Density-matrix conditions for a seven-site cluster with nine bonds in the Hubbard model

The seven sites have one orbital each, and the nine bonds are 1–2–…–7, 1–3, 1–6 and 1–7. The Hamiltonian is H = −t Σ hᵢⱼ + Σ εᵢnᵢ + U Σ nᵢ↑nᵢ↓, where hᵢⱼ = Σσ (c†ᵢσ cⱼσ + h.c.) hops along a bond. Here t = 1 and U = 2, so energies are in units of t. The site energy εᵢ is −1 on site 1, and 0 elsewhere.

We bound E₀, the lowest energy of this finite lattice model with seven electrons and any spin, by minimizing ⟨H⟩ under conditions that every two-electron density matrix obeys. The dual solutions are verified in interval arithmetic.

Bounds are rounded outwards (lower ones down, upper ones up). Gaps, gains and their percentages come from the printed numbers.

The one-electron levels are −3.128, −1.247, −1.202, 0.445, 1, 1.330 and 1.802, so seven free electrons leave an open shell, with one in the orbital at 0.445. The best determinant found gives E₀ ≤ −7.303 and a Lanczos vector of spin 1/2 over 1225 determinants gives E₀ ≤ −7.670, a correlation energy of 0.367.

Averaged over spin rotations and the symmetry (2↔7, 3↔6, 4↔5), the one- and two-electron density matrices have 353 distinct entries, which fix ⟨H⟩ and are tied by ⟨Σnᵢ⟩ = 7 and ⟨c†c(Σnᵢ − 7)⟩ = 0. Condition D asks for ⟨A†A⟩ ≥ 0 for every combination A of products cc, which gives blocks of 28 singlet and 21 triplet pairs. Alone, it lets all 21 electron pairs take the ground state of two electrons with the one-body terms divided by 6. That energy is at least −0.8827 for a singlet and −0.7293 for a triplet, so E₀ ≥ 21×(−0.8827) = −18.5367. This puts 6.33 electrons in one orbital.

Q does the same for c†c†, and G for c†c less a constant, with 49 charge and 49 spin operators. T1 and T2 ask for ⟨A†A + AA†⟩ ≥ 0 with A made of ccc or of c†cc, in which three-electron terms cancel; T2 has 343 spin-½ and 147 spin-3/2 operators. Symmetry splits the blocks further.

conditions | largest block | seconds | E₀ ≥ | gap/correlation energy
DQ | 16 | 0.1 | −8.461 | 216%
DG | 25 | 0.2 | −7.914 | 66%
DQG | 25 | 0.2 | −7.846 | 48%
DQG + T1 | 56 | 0.6 | −7.742 | 20%
DQG + T2 terms within a bond | 31 | 0.3 | −7.846 | 48%
DQG + T2 terms on any two sites | 67 | 0.4 | −7.801 | 36%
DQG + T1 + T2 | 172 | 4.3 | −7.706 | 9.8%
DQG at Sᶻ = ½, without the spin average | 49 | 1.9 | −7.767 | 26%

The optima found violate the missing conditions by these lowest eigenvalues, for A with a unit vector of coefficients over distinct products of spin orbitals.

optimum | Q (singlet, triplet) | G (charge, spin) | T1 (spin ½, 3/2) | T2 (spin ½, 3/2)
D | −2.3, −2.3 | −3.0, −16 | −2.4, −2.4 | −16, −16
DQ | imposed | −0.19, −0.18 | −0.073, −0.039 | −0.26, −0.21
DG | −0.041, −0.010 | imposed | −0.044, −0.022 | −0.067, −0.024
DQG | imposed | imposed | −0.022, −0.013 | −0.036, −0.019
DQG + T1 | imposed | imposed | imposed | −0.0099, −0.0054

A most violated T2 operator at the DQG optimum has 1%, 59% and 40% of its weight on one, two and three sites. Of the 0.140 that T1 and T2 gain together, T1 alone brings 74% and T2 within bonds 0%. Taking one block out of DQG lowers its unrounded bound by 0.170 for G's spin block, 0.056 for D's singlets, 0.045 for G's charge block, 0.043 for Q's singlets, 0.006 for Q's triplets and 0.001 for D's triplets. Some of the uncertified optimal moments compare with the symmetry-averaged trial state's as follows.

moment | DQ | DQG | all five | trial state
⟨n₁⟩ | 1.044 | 1.056 | 1.062 | 1.060
⟨n₂⟩ | 0.943 | 0.928 | 0.923 | 0.921
⟨n₃⟩ | 0.963 | 0.956 | 0.957 | 0.957
⟨n₄⟩ | 1.072 | 1.088 | 1.089 | 1.092
⟨n₁↑n₁↓⟩ | 0.152 | 0.207 | 0.231 | 0.237
⟨n₂↑n₂↓⟩ | 0.072 | 0.110 | 0.126 | 0.130
⟨n₃↑n₃↓⟩ | 0.096 | 0.150 | 0.168 | 0.174
⟨n₄↑n₄↓⟩ | 0.145 | 0.213 | 0.226 | 0.233
⟨h₁₂⟩ | 1.041 | 1.036 | 1.052 | 1.065
⟨h₁₃⟩ | 0.732 | 0.765 | 0.763 | 0.766
⟨h₂₃⟩ | 0.935 | 0.951 | 0.954 | 0.948
⟨h₃₄⟩ | 1.208 | 1.219 | 1.244 | 1.259
⟨h₄₅⟩ | 1.139 | 1.155 | 1.159 | 1.157
⟨S₁·S₂⟩ | −0.308 | −0.182 | −0.164 | −0.161
⟨S₁·S₃⟩ | −0.132 | −0.086 | −0.072 | −0.068
⟨S₂·S₃⟩ | −0.250 | −0.144 | −0.128 | −0.119
⟨S₃·S₄⟩ | −0.397 | −0.229 | −0.226 | −0.224
natural occupation 3 | 1.927 | 1.934 | 1.943 | 1.947
natural occupation 4 | 0.989 | 0.974 | 0.977 | 0.990
natural occupation 5 | 0.073 | 0.077 | 0.066 | 0.054

As the electron number N varies, the first three rungs give these lower bounds.

N | best determinant | trial spin | E₀ ≤ | DQ | DG | DQG | last gap/correlation energy
3 | −6.833 | 1/2 | −6.922 | −7.034 | −6.947 | −6.945 | 26%
4 | −7.829 | 1 | −7.947 | −8.147 | −7.998 | −7.987 | 34%
5 | −8.303 | 1/2 | −8.555 | −8.973 | −8.683 | −8.631 | 30%
6 | −8.514 | 0 | −8.897 | −9.537 | −8.985 | −8.965 | 18%
7 | −7.303 | 1/2 | −7.670 | −8.461 | −7.914 | −7.846 | 48%
8 | −5.763 | 0 | −6.162 | −6.770 | −6.404 | −6.251 | 22%
9 | −3.564 | 1/2 | −3.864 | −4.274 | −4.288 | −3.948 | 28%